One electron on the bare nuclei of C₂H₅NS (SMILES N/C=C\S)

The 9 nuclei of C₂H₅NS are fixed by this idealized Z-matrix, in bohr and degrees:
N1
C2 N1 2.6
C3 C2 2.55 N1 128
S4 C3 3.25 C2 123 N1 0
H5 N1 1.9 C2 114 C3 −140
H6 N1 1.95 C2 112 C3 −15
H7 C2 2.05 N1 112 H5 40
H8 C3 2.05 C2 119 N1 180
H9 S4 2.55 C3 98 C2 −175
One nonrelativistic electron in ℝ³ has H = −½Δ − Σ Zᵢ/rᵢ in atomic units. We enclose the deepest levels of this ion, C₂H₅NS³⁹⁺.

Bounds are rounded outwards (lower ones down, upper ones up). Percentages come from the printed numbers.

Near a nucleus Z, the other 8 attract by Φ + U₁ + U₂ + …, where the multipole Uₗ has the angular mean square (Mₗrˡ)²/(2l+1), so M₁ is the field. Its 1s level should be near e = −Z²/2 − Φ. Distances are shown rounded, but all sums use them unrounded.
S4: Φ = 7/5.96 + 6/5.11 + 6/3.25 + 1/7.58 + 1/5.11 + 1/6.99 + 1/4.58 + 1/2.55 ≈ 5.276, so e ≈ −133.276. The fields, 0.57 from C3, 0.23 from C2, 0.20 from N1, 0.15 from H9 and 4 more, combine to M₁ = 0.979; M₂ = 0.221 and M₃ = 0.067.

Cutting space into disjoint balls and their exterior, with Neumann conditions, lowers every level. For a nucleus alone in a ball of radius d, the slopes of hydrogen's regular s and p solutions at Zd give floors, in units of Z²: S (d = 1) has its first two levels above −0.501×256 and −0.126×256; N (d = 0.7) has no level under −0.508×49; C (d = 0.7) has no level under −0.522×36; H (d = 0.6) has no level under −2.557. In S4's ball the others attract by at most Σ Z/(distance − 1) ≈ 7/4.96 + 6/4.11 + 6/2.25 + 1/6.58 + 1/4.11 + 1/5.99 + 1/3.58 + 1/1.55, which rounds up to 7.1. The exterior's potential is harmonic, so it is lowest on some ball's surface. For each ball, here are that attraction, the floors under its first two levels, and the floor under the potential on its surface.
ball | others | first | second | surface
N1 | 10.0 | −34.9 | – | −20.0
C2 | 12.5 | −31.3 | – | −21.1
C3 | 13.1 | −31.9 | – | −21.7
S4 | 7.1 | −135.4 | −39.4 | −23.1
H6 (the worst H) | 12.9 | −15.5 | – | −14.6
So at most one level lies under ρ = −39.4, set by S4's second level, and the ground energy is at least −135.4, against −800 for the united atom. The balls tried give no ρ a full hartree above the 1s levels of C and N, so those aren't enclosed.

With that count, Temple's lower bound lies about σ²/(−39.4 − e) under the energy of a trial function with variance σ². A plain 1s has σ² ≈ M₁²/Z² + 9M₂²/2Z⁴ + 45M₃²/Z⁶. The factor 1 + Σ Uₗ(1/(lZ²) + r/((l+1)Z)), over l ≤ L, cancels those multipoles and gains about 9M₁²/4Z⁴ + 15M₂²/2Z⁶ + 525M₃²/8Z⁸.
S4: σ² ≈ 0.979²/256 + 0.221²/14564 + 0.067²/372827 ≈ 0.0037, and with every remainder bounded it is at most 0.0038, costing 0.0038/93.9 = 4.0×10⁻⁵. Polarizing gains 3.3×10⁻⁵ + 2.2×10⁻⁸ + 6.9×10⁻¹¹, and leaves σ² ≤ 3.6×10⁻⁶, 2.1×10⁻⁸, 7.9×10⁻⁹ for L = 1, 2, 3.

Temple's and Ritz's bounds take 90 ms of interval arithmetic. The table has the level's enclosure without polarization, its widths before rounding as L grows, and the best enclosure.
level | near | L=0 | widths at L=1, 2, 3 | best | width/Φ
1 | S4 | [−133.276436, −133.276395] | 4×10⁻⁸, 2×10⁻¹⁰, 8×10⁻¹¹ | [−133.276428522, −133.276428521] | 2×10⁻⁸%

To more digits S4's e is in [−133.2763957, −133.2763956], so level 1 lies between 3.28×10⁻⁵ and 3.30×10⁻⁵ below it. The balls' −135.4 was 1.6% too low.